Barta and Temple with polynomials for a Coulomb-plus-quadratic potential in a disc

(a) A particle in the unit disc, with ψ = 0 on the boundary, has H = −∇² + V with V = 2r² − 1/r (ħ²/2m = 1). E₀ is its lowest energy with angular momentum ℓ = 1. Enclose E₀.
(b) As in (a), with V = 4r² − 1/r.

Bounds are rounded outwards (lower ones down, upper ones up), the second level without V is rounded down, and energy variances are rounded up. Gaps and percentages come from the rounded numbers as printed.

(a) Writing ψ = re^(iθ)f(r) makes f a radial function in 4 dimensions, with ∇²f = f″ + 3f′/r and weight r³.

If f > 0 inside, Barta's inequality gives E₀ ≥ inf U, where U = Hf/f.

For f = (1 − r)(1 − r/3) = 1 − 4r/3 + r²/3, Hf = 3/r − 4/3 − r/3 + 2r² − 8r³/3 + 2r⁴/3, and
  r(3 − r)(1 − r)(U − 45/4) = 9 − 151r/4 + 44r² − 21r³/4 − 8r⁴ + 2r⁵ = (r − 1/2)²[2r(r − 3/2)² + (791/32 − 65r/4)] + (289/32)(r − 19/34)² ≥ 0
so E₀ ≥ 45/4 = 11.25.

For f = (1 − r)(1 + r/3 − 2r²/3) = 1 − 2r/3 − r² + 2r³/3, Hf = 1/r + 26/3 − 9r + 4r²/3 − 4r³/3 − 2r⁴ + 4r⁵/3, and
  r(1 + r)(3 − 2r)(U − 37/3) = 3 − 8r − 31r²/3 + 92r³/3 + 2r⁴ − 4r⁵ = r(r − 1/2)²[(1 − r)(6 + 4r) + 71/3] + (119/6)(r − 185/476)² + 47/11424 ≥ 0
so E₀ ≥ 37/3 > 12.333.

Without V the second level of this sector is j² > 49, with j the second zero of the Bessel function of order 1. As for hydrogen, −(1/20)∇² − 1/r ≥ −(1/3)²/(1/20) = −20/9, which leaves 19/20 of the kinetic energy. As
  V + 1/r = 2r² ≥ 0
H's second level is E₁ ≥ 931/20 − 20/9 > 44 = ρ. If E₁ ≥ ρ, then (H − E₀)(H − ρ) ≥ 0, so a state of mean energy η < ρ and variance σ² gives Temple's bounds η − σ²/(ρ − η) ≤ E₀ ≤ η.

For f = 1 − 2r/3 − r² + 2r³/3, (H − 13)f = 1/r − 13/3 − r/3 + 43r²/3 − 10r³ − 2r⁴ + 4r⁵/3. Averaging over the normalized measure, ⟨rⁿ⟩ = 4/(n + 4). Then
  ‖f‖² = ⟨1 − 4r/3 − 14r²/9 + 8r³/3 + r⁴/9 − 4r⁵/3 + 4r⁶/9⟩ = 1 − 16/15 − 28/27 + 32/21 + 1/18 − 16/27 + 8/45 = 23/378
  (f, (H − 13)f) = ⟨1/r − 5 + 14r/9 + 176r²/9 − 199r³/9 − 89r⁴/9 + 200r⁵/9 − 50r⁶/9 − 8r⁷/3 + 8r⁸/9⟩ = 4/3 − 5 + 56/45 + 352/27 − 796/63 − 89/18 + 800/81 − 20/9 − 32/33 + 8/27 = 1021/62370
  ‖(H − 13)f‖² = ⟨1/r² − 26/(3r) + 163/9 + 284r/9 − 1297r²/9 + 658r³/9 + 2089r⁴/9 − 2672r⁵/9 + 376r⁶/9 + 704r⁷/9 − 68r⁸/3 − 16r⁹/3 + 16r¹⁰/9⟩ = 2 − 104/9 + 163/9 + 1136/45 − 2594/27 + 376/9 + 2089/18 − 10688/81 + 752/45 + 256/9 − 68/9 − 64/39 + 32/63 = 5569/73710
so η = 13 + (1021/62370)/(23/378) = 50356/3795 and σ² = (5569/73710)/(23/378) − (1021/3795)² < 1.17. Thus E₀ ≥ 50356/3795 − 1.17/(44 − 50356/3795) > 13.230.

So 13.230 ≤ E₀ ≤ 13.270, a gap of 0.27% of the kinetic energy (14.7). Numerically (uncertified) E₀ ≈ 13.2529. On the same scale the lower bounds 11.250, 12.333 and 13.230 miss it by 14%, 6.3% and 0.16%, and the upper by 0.12%.

(b) For f = (1 − r)(1 − r/2) = 1 − 3r/2 + r²/2, Hf = 7/(2r) − 5/2 − r/2 + 4r² − 6r³ + 2r⁴, and
  r(2 − r)(1 − r)(U − 12) = 7 − 29r + 35r² − 4r³ − 12r⁴ + 4r⁵ = (r − 1/2)²[4r(r − 1)² + (143/8 − 17r)] + (49/8)(r − 9/14)² ≥ 0
so E₀ ≥ 12.

For f = (1 − r)(1 − r/4 − r²/4) = 1 − 5r/4 + r³/4, Hf = 11/(4r) + 5/4 − 15r/4 + 15r²/4 − 5r³ + r⁵, and
  r(4 − r − r²)(U − 64/5) = 11 − 176r/5 + 69r²/5 + 144r³/5 − 4r⁴ − 4r⁵ = (r − 1/2)²[r(1 − r)(12 + 4r) + 49r/5 + 791/120] + (3721/120)(r − 67/122)² ≥ 0
so E₀ ≥ 64/5 = 12.8.

As for hydrogen, −(1/20)∇² − 1/r ≥ −(1/3)²/(1/20) = −20/9, which leaves 19/20 of the kinetic energy. As
  V + 1/r = 4r² ≥ 0
H's second level is E₁ ≥ 931/20 − 20/9 > 44 = ρ.

For f = 1 − r/3 − 5r²/3 + r³, (H − 14)f = −1/3 − 26r/3 + 79r²/3 − 46r³/3 − 20r⁴/3 + 4r⁵. Averaging over the normalized measure, ⟨rⁿ⟩ = 4/(n + 4). Then
  ‖f‖² = ⟨1 − 2r/3 − 29r²/9 + 28r³/9 + 19r⁴/9 − 10r⁵/3 + r⁶⟩ = 1 − 8/15 − 58/27 + 16/9 + 19/18 − 40/27 + 2/5 = 19/270
  (f, (H − 14)f) = ⟨−1/3 − 77r/9 + 268r²/9 − 10r³ − 487r⁴/9 + 523r⁵/9 − 50r⁶/9 − 40r⁷/3 + 4r⁸⟩ = −1/3 − 308/45 + 536/27 − 40/7 − 487/18 + 2092/81 − 20/9 − 160/33 + 4/3 = −373/62370
  ‖(H − 14)f‖² = ⟨1/9 + 52r/9 + 518r²/9 − 4016r³/9 + 2891r⁴/3 − 2084r⁵/3 − 556r⁶/3 + 3736r⁷/9 − 704r⁸/9 − 160r⁹/3 + 16r¹⁰⟩ = 1/9 + 208/45 + 1036/27 − 16064/63 + 2891/6 − 8336/27 − 1112/15 + 14944/99 − 704/27 − 640/39 + 32/7 = 10399/90090
so η = 14 + (−373/62370)/(19/270) = 61073/4389 and σ² = (10399/90090)/(19/270) − (373/4389)² < 1.64. Thus E₀ ≥ 61073/4389 − 1.64/(44 − 61073/4389) > 13.860.

So 13.860 ≤ E₀ ≤ 13.916, a gap of 0.38% of the kinetic energy (14.8). Numerically (uncertified) E₀ ≈ 13.8914. On the same scale the lower bounds 12.000, 12.800 and 13.860 miss it by 13%, 7.4% and 0.21%, and the upper by 0.17%.